Bounds on the magnetization of the extended Hubbard model on the chain of linked pentagons at n = 9/10

Spin-½ electrons move on an infinite one-dimensional lattice with sites A, B, C, D and E in each cell. Each cell's bonds, with the far end's cell offset in brackets, are of four types:
  α (in pentagons): A–B, C–D
  β (in pentagons): A–E, D–E
  γ (in pentagons): B–C
  δ (links): D–A(1)
Coordination numbers are 3 for A and D, and 2 for B, C and E.

  H = Σ_bonds [−t T_ij + V n_i n_j] + Σ_sites U d_i,

with T_ij = Σ_σ (c†_iσ c_jσ + h.c.), n_i = n_i↑ + n_i↓ and d_i = n_i↑ n_i↓. Here t = 1, V = 0.5 and U = 12. There are n = 9/10 electrons per site, or 9/2 per cell. Let m be twice the total Sᶻ per site, and e(m) the lowest energy per site at that m. How large can m be in a ground state, with and without a field term −b m?

Bounds are rounded outwards (lower ones down, upper ones up), and the lines' intercepts down; a tiny safety margin can shift even round values. Percentages come from the printed numbers, and the percentage of saturation is rounded up.

Lower bounds come from Anderson's argument. In a symmetry-averaged state equivalent terms have equal means, so one cell of H − μ Σ n_i − 2bSᶻ has the same mean as any cluster operator h with the same total coefficient for each type of term. That mean is at least the lowest level of h over all particle numbers, or the sum of these if several clusters share h. The equivalent sites are A ~ D and B ~ C. The coefficients are optimized on the sites A0 B0 C0 E0 (I) and C0 D0 E0 A1 (II), and then on D0 A1 B1 C1 D1 E1 A2, in 2 s a point. Sites are named by position, so B1 is site B of cell 1. Upper bounds are from matrix-product states of bond dimension up to 56. The gap between the two is given relative to the energy 0.458 that the lowest trial state gains over uncorrelated sites, filled at random so as to minimize just the on-site terms. These have energy 0.486.

At m = 1/10, with sites numbered from 1 as listed, the coefficients on four sites, at μ = 3.01 and b = 0.13, round to
  h on I = −0.94 T_12 − 0.46 T_14 − T_23 + 5.94 d_1 + 12.59 d_2 + 6.48 d_3 + 3.97 d_4 + 0.86 n_1 n_2 + 1.2 n_1 n_4 + 0.5 n_2 n_3 − 2.62 n_1 − 3.75 n_2 − 1.31 n_3 − 1.76 n_4 − 0.19 Sᶻ_1 − 0.32 Sᶻ_2 − 0.22 Sᶻ_3 − 0.14 Sᶻ_4.
  h on II = −1.06 T_12 − 1.54 T_23 − T_24 + 13.86 d_2 + 4.2 d_4 + 4.93 d_1 + 8.03 d_3 + 0.14 n_1 n_2 − 0.2 n_2 n_3 + 0.5 n_2 n_4 − 2.29 n_2 − 1.11 n_4 − 0.96 n_1 − 1.25 n_3 − 0.27 Sᶻ_2 − 0.06 Sᶻ_4 + 0.02 Sᶻ_1 − 0.12 Sᶻ_3.
With 0, 1, 2, … electrons the lowest levels are about 0.00, −4.68, −6.81, −7.713, −7.716, −4.29, 1.39, 8.25, 20.34 on I; 0.00, −4.02, −5.86, −6.479, −6.477, −2.92, 1.31, 8.39, 21.56 on II. The proved minima give e ≥ [−7.7161 − 6.4787 + 3.01 × 4.5 + 0.13 × 0.5]/5 ≥ −0.117. A separate certificate, not shown, has less rounded coefficients, and its own minima over all particle numbers give −0.116.

At m = 7/10, the coefficients on four sites, at μ = 3.16 and b = 0.63, round to
  h on I = −1.09 T_12 − 0.09 T_14 − T_23 + 3.11 d_1 + 10.11 d_2 + 3.93 d_3 + 2.28 d_4 − 2.98 n_1 n_2 + 2.07 n_1 n_4 + 0.5 n_2 n_3 + 0.48 n_1 + 0.02 n_2 − 1.13 n_3 − 2.17 n_4 − 0.42 Sᶻ_1 − 1.33 Sᶻ_2 − 0.6 Sᶻ_3 − 0.06 Sᶻ_4.
  h on II = −0.91 T_12 − 1.91 T_23 − T_24 + 14.79 d_2 + 6.1 d_4 + 9.96 d_1 + 9.72 d_3 + 3.98 n_1 n_2 − 1.07 n_2 n_3 + 0.5 n_2 n_4 − 5.58 n_2 − 1.22 n_4 − 5.21 n_1 − 0.99 n_3 − 1.67 Sᶻ_2 − 0.43 Sᶻ_4 − 0.59 Sᶻ_1 − 1.2 Sᶻ_3.
The levels are about 0.00, −2.29, −4.413, −4.416, −4.415, −2.22, 1.13, 5.68, 12.19 on I; 0.00, −7.58, −10.07, −11.528, −11.535, −6.09, 1.56, 10.72, 28.21 on II. The proved minima give e ≥ [−4.4160 − 11.5351 + 3.16 × 4.5 + 0.63 × 3.5]/5 ≥ 0.094. A separate certificate with less rounded coefficients gives 0.096.

The table's other lower bounds, including all those on 7 sites, come from separate certificates that are not shown. Unless stated otherwise, what follows uses the better lower bound in each row. Full polarization is m = 9/10. Each certificate holds at every m, as a line of slope b below e(m).
m | lower bound, 4 sites | lower bound, 7 sites | upper bound | gap | the better bound's line
0 | −0.121 | −0.012 | 0.028 | 8.7% | −0.012
1/10 | −0.116 | −0.009 | 0.028 | 8.1% | −0.015 + 0.057m
3/10 | −0.080 | 0.008 | 0.038 | 6.6% | −0.038 + 0.152m
1/2 | −0.010 | 0.056 | 0.089 | 7.2% | −0.09 + 0.291m
7/10 | 0.096 | 0.136 | 0.157 | 4.6% | −0.235 + 0.53m
9/10 | 0.221 | 0.243 | 0.250 | 1.5% | –
At full polarization any large enough b will do, so no line is listed.

Without a field, no line may lie above a trial energy at the ground state's m. Here the state with m = 0 reaches 0.028, so m ≤ (0.028 + 0.090)/0.291 ≤ 0.41. That is 46% of saturation at most. By convexity and spin reversal e(0) is the minimum, so full polarization costs at least 0.243 − 0.028 = 0.215 and at most 0.250 + 0.012 = 0.262 per site. To beat the state with m = 7/10, saturation needs b ≥ (0.243 − 0.157)/0.2 ≥ 0.430.

In a field, m minimizes e − bm. A line a + sm and a trial value Φ of e − bm then require a + (s − b)m ≤ Φ.
  At b = 0.1 the state with m = 3/10 reaches 0.008, so m ≤ (0.008 + 0.090)/(0.291 − 0.1) ≤ 0.52.
  At b = 0.22 the state with m = 3/10 reaches −0.028, so m ≥ (−0.028 + 0.015)/(0.057 − 0.22) ≥ 0.07 and m ≤ (−0.028 + 0.235)/(0.53 − 0.22) ≤ 0.67.
  At b = 0.32 the state with m = 1/2 reaches −0.071, so m ≥ (−0.071 + 0.015)/(0.057 − 0.32) ≥ 0.21 and m ≤ (−0.071 + 0.235)/(0.53 − 0.32) ≤ 0.79.
  At b = 0.42 the state with m = 7/10 reaches −0.137, so m ≥ (−0.137 + 0.038)/(0.152 − 0.42) ≥ 0.36.

Convexity also brackets the field that holds a given m between chords (lower limits under 0.01 are left out):
  m = 1/10: b ≤ (0.038 + 0.009)/0.2 ≤ 0.24
  m = 3/10: b ≤ (0.157 − 0.008)/0.4 ≤ 0.38
  m = 1/2: b ≥ (0.056 − 0.038)/0.2 ≥ 0.09 and b ≤ (0.250 − 0.056)/0.4 ≤ 0.49
  m = 7/10: b ≥ (0.136 − 0.038)/0.4 ≥ 0.24 and b ≤ (0.250 − 0.136)/0.2 ≤ 0.57